The minimal polynomial of the Ising model in a tilted field on a single bond

Each site has a spin ½ with Pauli matrices X, Y, Z, and a string is a product of these. Without writing a matrix, find the lowest eigenvalue E₀ of
  (a) H = −4Z₁Z₂ − 2X₁ − 2X₂ − Z₁ − Z₂
  (b) H = 3Z₁Z₂ − 2X₁ − 2X₂ − Z₁ − Z₂
  (c) H = −Z₁Z₂ − 2X₁ − 2X₂ − 2Z₁ − 2Z₂

Bounds are rounded outwards (lower ones down, upper ones up). Percentages come from the rounded numbers as printed, and are rounded up.

(a) In H², only commuting pairs leave cross terms:
  2(−4Z₁Z₂)(−Z₁) = 8Z₂
  2(−4Z₁Z₂)(−Z₂) = 8Z₁
  2(−2X₁)(−2X₂) = 8X₁X₂
  2(−2X₁)(−Z₂) = 4X₁Z₂
  2(−2X₂)(−Z₁) = 4Z₁X₂
  2(−Z₁)(−Z₂) = 2Z₁Z₂
Multiplying on,
  H² = 26 + 8Z₂ + 8Z₁ + 8X₁X₂ + 4X₁Z₂ + 4Z₁X₂ + 2Z₁Z₂
  H³ = −24 − 120Z₁Z₂ − 72X₁ − 72X₂ − 68Z₁ − 68Z₂ − 16X₁Z₂ − 16Z₁X₂ + 32Y₁Y₂
  H⁴ = 904 + 448Z₂ + 448Z₁ + 416X₁X₂ + 208X₁Z₂ + 208Z₁X₂ + 232Z₁Z₂ + 64X₁ + 64X₂

Try H⁴ = a + bH + cH² + dH³. Four of the coefficients require
  X₁X₂: 8c = 416
  Y₁Y₂: 32d = 0
  X₁: −2b − 72d = 64
  constant: a + 26c − 24d = 904
The only solution is a = −448, b = −32, c = 52, d = 0, and it fits every string. No lower degree works, so the eigenvalues are exactly the roots of x⁴ − 52x² + 32x + 448 = (x − 4)(x³ + 4x² − 36x − 112). At x = −6.87 − u, x³ + 4x² − 36x − 112 is −(u³ + 16.61u² + 50.6307u + 0.135…), which has no zero for u ≥ 0, and at x = −6.86 it has the other sign, about 0.37. The factor x − 4 vanishes at 4. So the lowest root lies between −6.87 and −6.86.

For comparison, take the state (unnormalized, with Z = 1 on ↑):
  5|↑↑⟩ + |↑↓⟩ + |↓↑⟩ + |↓↓⟩ on sites 1 and 2, with ⟨X₁⟩ = ⟨X₂⟩ = 3/7, ⟨Z₁⟩ = ⟨Z₂⟩ = ⟨Z₁Z₂⟩ = 6/7
This gives ⟨H⟩ = −4·(6/7) − 2·(3/7) − 2·(3/7) − 6/7 − 6/7 = −48/7 ≤ −6.8571. So −6.87 ≤ E₀ ≤ −6.86, and that state misses at most 0.19% of E₀.

(b) The cross terms are
  2(3Z₁Z₂)(−Z₁) = −6Z₂
  2(3Z₁Z₂)(−Z₂) = −6Z₁
  2(−2X₁)(−2X₂) = 8X₁X₂
  2(−2X₁)(−Z₂) = 4X₁Z₂
  2(−2X₂)(−Z₁) = 4Z₁X₂
  2(−Z₁)(−Z₂) = 2Z₁Z₂
Multiplying on,
  H² = 19 − 6Z₂ − 6Z₁ + 8X₁X₂ + 4X₁Z₂ + 4Z₁X₂ + 2Z₁Z₂
  H³ = 18 + 69Z₁Z₂ − 58X₁ − 58X₂ − 47Z₁ − 47Z₂ + 12X₁Z₂ + 12Z₁X₂ − 24Y₁Y₂
  H⁴ = 533 − 252Z₂ − 252Z₁ + 304X₁X₂ + 152X₁Z₂ + 152Z₁X₂ + 148Z₁Z₂ − 48X₁ − 48X₂

Try H⁴ = a + bH + cH² + dH³. Four of the coefficients require
  X₁X₂: 8c = 304
  Y₁Y₂: −24d = 0
  X₁: −2b − 58d = −48
  constant: a + 19c + 18d = 533
The only solution is a = −189, b = 24, c = 38, d = 0, which fits every string and gives x⁴ − 38x² − 24x + 189 = (x + 3)(x³ − 3x² − 29x + 63). At x = −5.11 − u, x³ − 3x² − 29x + 63 is −(u³ + 18.33u² + 79.9963u + 0.579…), and at x = −5.1 it is 0.219. The factor x + 3 vanishes at −3. So the lowest root lies between −5.11 and −5.1.

For comparison, take the state:
  3|↑↑⟩ + 5|↑↓⟩ + 5|↓↑⟩ + 2|↓↓⟩ on sites 1 and 2, with ⟨X₁⟩ = ⟨X₂⟩ = 50/63, ⟨Z₁⟩ = ⟨Z₂⟩ = 5/63, ⟨Z₁Z₂⟩ = −37/63
This gives ⟨H⟩ = 3·(−37/63) − 2·(50/63) − 2·(50/63) − 5/63 − 5/63 = −107/21 ≤ −5.0952. So −5.11 ≤ E₀ ≤ −5.1, and that state misses at most 0.29% of E₀.

(c) The cross terms are
  2(−Z₁Z₂)(−2Z₁) = 4Z₂
  2(−Z₁Z₂)(−2Z₂) = 4Z₁
  2(−2X₁)(−2X₂) = 8X₁X₂
  2(−2X₁)(−2Z₂) = 8X₁Z₂
  2(−2X₂)(−2Z₁) = 8Z₁X₂
  2(−2Z₁)(−2Z₂) = 8Z₁Z₂
Multiplying on,
  H² = 17 + 4Z₂ + 4Z₁ + 8X₁X₂ + 8X₁Z₂ + 8Z₁X₂ + 8Z₁Z₂
  H³ = −24 − 33Z₁Z₂ − 66X₁ − 66X₂ − 70Z₁ − 70Z₂ − 8X₁Z₂ − 8Z₁X₂ + 8Y₁Y₂
  H⁴ = 577 + 200Z₂ + 200Z₁ + 272X₁X₂ + 272X₁Z₂ + 272Z₁X₂ + 304Z₁Z₂ + 64X₁ + 64X₂

Try H⁴ = a + bH + cH² + dH³. Four of the coefficients require
  X₁X₂: 8c = 272
  Y₁Y₂: 8d = 0
  X₁: −2b − 66d = 64
  constant: a + 17c − 24d = 577
The only solution is a = −1, b = −32, c = 34, d = 0, which fits every string and gives x⁴ − 34x² + 32x + 1 = (x − 1)(x³ + x² − 33x − 1). At x = −6.26 − u, x³ + x² − 33x − 1 is −(u³ + 17.78u² + 72.0428u + 0.546…), and at x = −6.25 it is about 0.17. The factor x − 1 vanishes at 1. So the lowest root lies between −6.26 and −6.25.

For comparison, take the state:
  6|↑↑⟩ + 2|↑↓⟩ + 2|↓↑⟩ + |↓↓⟩ on sites 1 and 2, with ⟨X₁⟩ = ⟨X₂⟩ = 28/45, ⟨Z₁⟩ = ⟨Z₂⟩ = 7/9, ⟨Z₁Z₂⟩ = 29/45
This gives ⟨H⟩ = −29/45 − 2·(28/45) − 2·(28/45) − 2·(7/9) − 2·(7/9) = −281/45 ≤ −6.2444. So −6.26 ≤ E₀ ≤ −6.25, and that state misses at most 0.25% of E₀.